Is the CCSD density matrix that of any state? H₂GeO with Ge–O at 2 Å, (10e, 9o)

The model geometry is planar C2v, with these bond lengths in Å: Ge–O 1.63; each Ge–H 1.54. Angle: H1–Ge–H2 114°. From there Ge–O is set to 2 Å, the pieces moving rigidly. H is the Coulomb Hamiltonian of 10 electrons in the 9 natural orbitals of a ¹A₁ CASSCF/cc-pVDZ solution, with 16 inner orbitals (9 a₁, 1 a₂, 3 b₁, 3 b₂) kept full. This finite model is defined by its integrals in double precision, and its lower bounds say nothing about the continuum.

Orbitals (C2v labels; main atomic weights; outer means beyond the valence shells):
1 (a₁): σ(Ge–H); Ge 4s 49%, H 1s 41%
2 (b₂): σ(Ge–H); H 1s 53%, Ge 4p 42%
3 (b₂): O 2p
4 (a₁): σ(Ge–O); O 2p 64%, Ge 4p 23%
5 (b₁): π(Ge–O); O 2p 72%, Ge 4p 28%
6 (b₁): π*(Ge–O); Ge 4p 67%, O 2p 27%
7 (a₁): σ*(Ge–O); O 2p 32%, Ge 4s 28%, Ge 4p 22%
8 (b₂): partly outer
9 (a₁): σ*(Ge–H); H 1s 42%, Ge 4p 36%

The determinant Φ with occupations |222220000⟩ lies at −2151.2039 hartree. E is H's lowest singlet eigenvalue, in millihartree (mEh) from there, and −E will be called the correlation energy. Which positivity conditions do the CCSD moments break, and does that take the CCSD energy below E?

Energy bounds are rounded outwards (lower ones down, upper ones up), and the Hartree–Fock, MP2, CCSD and CCSD(T) energies towards E. The bounds' gaps, and the percentages that follow, come from the printed numbers.

⟨H⟩ is linear in the one- and two-electron density matrices (the moments), so its minimum under conditions that every state obeys is a lower bound, here certified in interval arithmetic. The minimizing moments are called the optimum. With annihilators a, occupations n = a†a and their total N, ⟨B†B⟩ ≥ 0 for any linear combination B of monomials aa (D), a†a† (Q) or a†a (G). For aaa (T1) or a†aa (T2), the three-electron terms cancel in ⟨B†B + BB†⟩ ≥ 0. The moments are spin-invariant, and obey the sum rules ⟨X(N − 10)⟩ = ⟨XS_z⟩ = 0 for X = 1 or a†a.

Full CI (1,408 ¹A₁ functions) gives a state Ψ with the leading weights |222220000⟩ 0.872, |222202000⟩ 0.039, |222111100⟩ 0.027, |222020200⟩ 0.015, |221211010⟩ 0.0087, |221120110⟩ 0.0081. Ψ proves E ≤ −175.555 and is numerically exact, so a lower bound's gap to that is its own slack. MP2, CCSD (iterated from the CISD amplitudes) and CCSD(T) are floating-point values for the same H, on the restricted Hartree–Fock solution that Φ relaxes to. Its HOMO–LUMO gap is 0.50 hartree. In mEh from Φ, it lies at −5.483, MP2 at −171.615, CCSD at −168.628 and CCSD(T) at −173.718.

The CCSD moments are symmetrized matrix elements between its left (Λ) and right states. They obey the sum rules and give its energy, but since the two states differ, squares need not be positive. Like the optima, they are uncertified. In this selection, n with no arrow counts both spins, and S is an orbital's spin.
rounded mean of | Ψ | CCSD | DQG+T1+T2 | DQG
n₁ | 1.992 | 1.992 | 1.991 | 1.980
n₂ | 1.983 | 1.984 | 1.982 | 1.973
n₃ | 1.965 | 1.970 | 1.963 | 1.955
n₄ | 1.919 | 1.926 | 1.914 | 1.906
n₅ | 1.868 | 1.889 | 1.866 | 1.848
n₆ | 0.133 | 0.111 | 0.135 | 0.162
n₇ | 0.088 | 0.080 | 0.093 | 0.109
n₈ | 0.034 | 0.030 | 0.035 | 0.040
n₉ | 0.019 | 0.018 | 0.020 | 0.027
a†₆↑a†₆↓a₅↓a₅↑ | −0.197 | −0.183 | −0.198 | −0.214
a†₇↑a†₇↓a₄↓a₄↑ | −0.129 | −0.127 | −0.133 | −0.142
a†₈↑a†₈↓a₃↓a₃↑ | −0.066 | −0.063 | −0.067 | −0.084
S₄·S₇ | −0.021 | −0.019 | −0.020 | −0.022
S₅·S₆ | −0.021 | −0.019 | −0.020 | −0.017

An eigenvalue is the least value of a condition's mean square over B with coefficients of norm 1. For the CCSD moments:
condition | eigenvalue | its operator B
D | −0.00082 | 0.87 a₆↓a₆↑ − 0.45 a₇↓a₇↑ + 0.16 a₅↓a₅↑ + …
Q | −0.00084 | 0.84 a†₅↑a†₅↓ − 0.51 a†₄↑a†₄↓ + 0.15 a†₆↑a†₆↓ − 0.10 a†₃↑a†₃↓ + …
G | −0.00063 | 0.72 a†₅↑a₆↓ − 0.66 a†₄↑a₇↓ − 0.12 a†₄↑a₉↓ − 0.11 a†₃↑a₈↓ − 0.10 a†₆↑a₅↓ + …
T1 | −0.00009 | 0.56 a₇↓a₇↑a₂↑ − 0.45 a₉↓a₉↑a₂↑ + 0.37 a₉↑a₇↓a₂↑ − 0.31 a₉↓a₇↑a₂↑ + 0.27 a₇↓a₇↑a₃↑ + …
T2 | −0.0020 | 0.49 n₆↑a₅↑ + 0.37 n₆↓a₅↑ + 0.28 a†₇↑a₆↑a₄↑ − 0.25 a†₅↓a₆↓a₆↑ − 0.20 n₅↓a₅↑ + …

CCSD violates D, for example on orbitals 3 [O 2p], 5 [π(Ge–O)], 6 [π*(Ge–O)] and 8 [partly outer]. Take B₁ = a₅↑a₃↑ and B₂ = a₈↑a₆↑.
rounded mean of | Ψ | CCSD
B₁†B₁ = n₃↑n₅↑ | 0.91987 | 0.93069
B₂†B₂ = n₆↑n₈↑ | 0.00341 | 0.00132
B₁†B₂ = a†₃↑a†₅↑a₈↑a₆↑ | 0.04039 | 0.03801
In the last column the cross term's size exceeds the Cauchy–Schwarz limit √(0.93069×0.00132) = 0.03505. For B = B₁ − 20B₂, ⟨B†B⟩ = 0.93069 + 400×0.00132 − 40×0.03801 = −0.06171, against 0.66827 in Ψ.

CCSD violates Q, for example on orbitals 4 [σ(Ge–O)], 5 [π(Ge–O)] and 6 [π*(Ge–O)]. Take B₁ = a†₆↑a†₆↓, B₂ = a†₅↑a†₅↓ and B₃ = a†₄↑a†₄↓.
rounded mean of | Ψ | CCSD
B₁†B₁ = (1−n₆↑)(1−n₆↓) = 1 − n₆↑ − n₆↓ + n₆↑n₆↓ | 0.9135 | 0.9251
B₂†B₂ = (1−n₅↑)(1−n₅↓) = 1 − n₅↑ − n₅↓ + n₅↑n₅↓ | 0.0459 | 0.0362
B₃†B₃ = (1−n₄↑)(1−n₄↓) = 1 − n₄↑ − n₄↓ + n₄↑n₄↓ | 0.0203 | 0.0178
B₁†B₂ = a₆↓a₆↑a†₅↑a†₅↓ = a†₅↑a†₅↓a₆↓a₆↑ | −0.1970 | −0.1827
B₁†B₃ = a₆↓a₆↑a†₄↑a†₄↓ = a†₄↑a†₄↓a₆↓a₆↑ | −0.0207 | −0.0219
B₂†B₃ = a₅↓a₅↑a†₄↑a†₄↓ = a†₄↑a†₄↓a₅↓a₅↑ | 0.0079 | 0.0084
For B = B₁ + 5B₂ − B₃, the last column gives ⟨B†B⟩ = 0.9251 + 25×0.0362 + 0.0178 − 10×0.1827 + 2×0.0219 − 10×0.0084 = −0.0193, against 0.0737 in Ψ.

CCSD violates G, for example on orbitals 4 [σ(Ge–O)], 5 [π(Ge–O)], 6 [π*(Ge–O)] and 7 [σ*(Ge–O)]. Take B₁ = a†₆↑a₄↓, B₂ = a†₇↑a₅↓ and B₃ = a†₅↑a₇↓.
rounded mean of | Ψ | CCSD
B₁†B₁ = n₄↓(1−n₆↑) = n₄↓ − n₄↓n₆↑ | 0.9075 | 0.9171
B₂†B₂ = n₅↓(1−n₇↑) = n₅↓ − n₅↓n₇↑ | 0.9048 | 0.9146
B₃†B₃ = (1−n₅↑)n₇↓ = n₇↓ − n₅↑n₇↓ | 0.0149 | 0.0101
B₁†B₂ = a†₄↓a₆↑a†₇↑a₅↓ = −a†₄↓a†₇↑a₆↑a₅↓ | 0.0048 | 0.0052
B₁†B₃ = a†₄↓a₆↑a†₅↑a₇↓ = a†₄↓a†₅↑a₇↓a₆↑ | 0.0984 | 0.0934
B₂†B₃ = a†₅↓a₇↑a†₅↑a₇↓ = −a†₅↑a†₅↓a₇↓a₇↑ | 0.0289 | 0.0301
For B = 3B₁ + B₂ − 27B₃, the last column gives ⟨B†B⟩ = 9×0.9171 + 0.9146 + 729×0.0101 + 6×0.0052 − 162×0.0934 − 54×0.0301 = −0.1936, against 2.4618 in Ψ.

The lower bounds L are:
conditions | L | gap over −E | seconds
DQ | −1535.069 | 774% | 0.3
DQG | −197.815 | 13% | 0.4
DQG+T1 | −187.152 | 6.6% | 0.9
DQG+T1+T2 | −177.425 | 1.1% | 6.7
Each comes with an identity ⟨H⟩ − L = a sum of squares, which holds for any moments that obey the sum rules. Split by condition, the certificates found give, in mEh:
certificate | moments | D | Q | G | T1 | T2 | rounding | ⟨H⟩ − L
DQ | Ψ | 457.918 | 901.596 | – | – | – | 0.000 | 1359.514
DQ | CCSD | 445.593 | 920.848 | – | – | – | 0.000 | 1366.441
DQG | Ψ | 1.634 | 4.835 | 15.790 | – | – | 0.001 | 22.260
DQG | CCSD | 1.598 | 4.801 | 22.788 | – | – | 0.000 | 29.187
DQG+T1 | Ψ | 0.362 | 0.592 | 5.674 | 4.967 | – | 0.002 | 11.597
DQG+T1 | CCSD | 0.267 | 0.786 | 13.217 | 4.253 | – | 0.001 | 18.524
DQG+T1+T2 | Ψ | 0.004 | 0.009 | 0.673 | 0.000 | 1.183 | 0.001 | 1.870
DQG+T1+T2 | CCSD | 0.008 | 0.055 | 3.456 | 0.000 | 5.278 | 0.000 | 8.797

CCSD is at least 6.927 mEh above E (about 3.9% of −E), although no state has its moments. CCSD(T) is at least 1.837 mEh above E (about 1.0% of −E). MP2 is at least 3.940 mEh above E (about 2.2% of −E).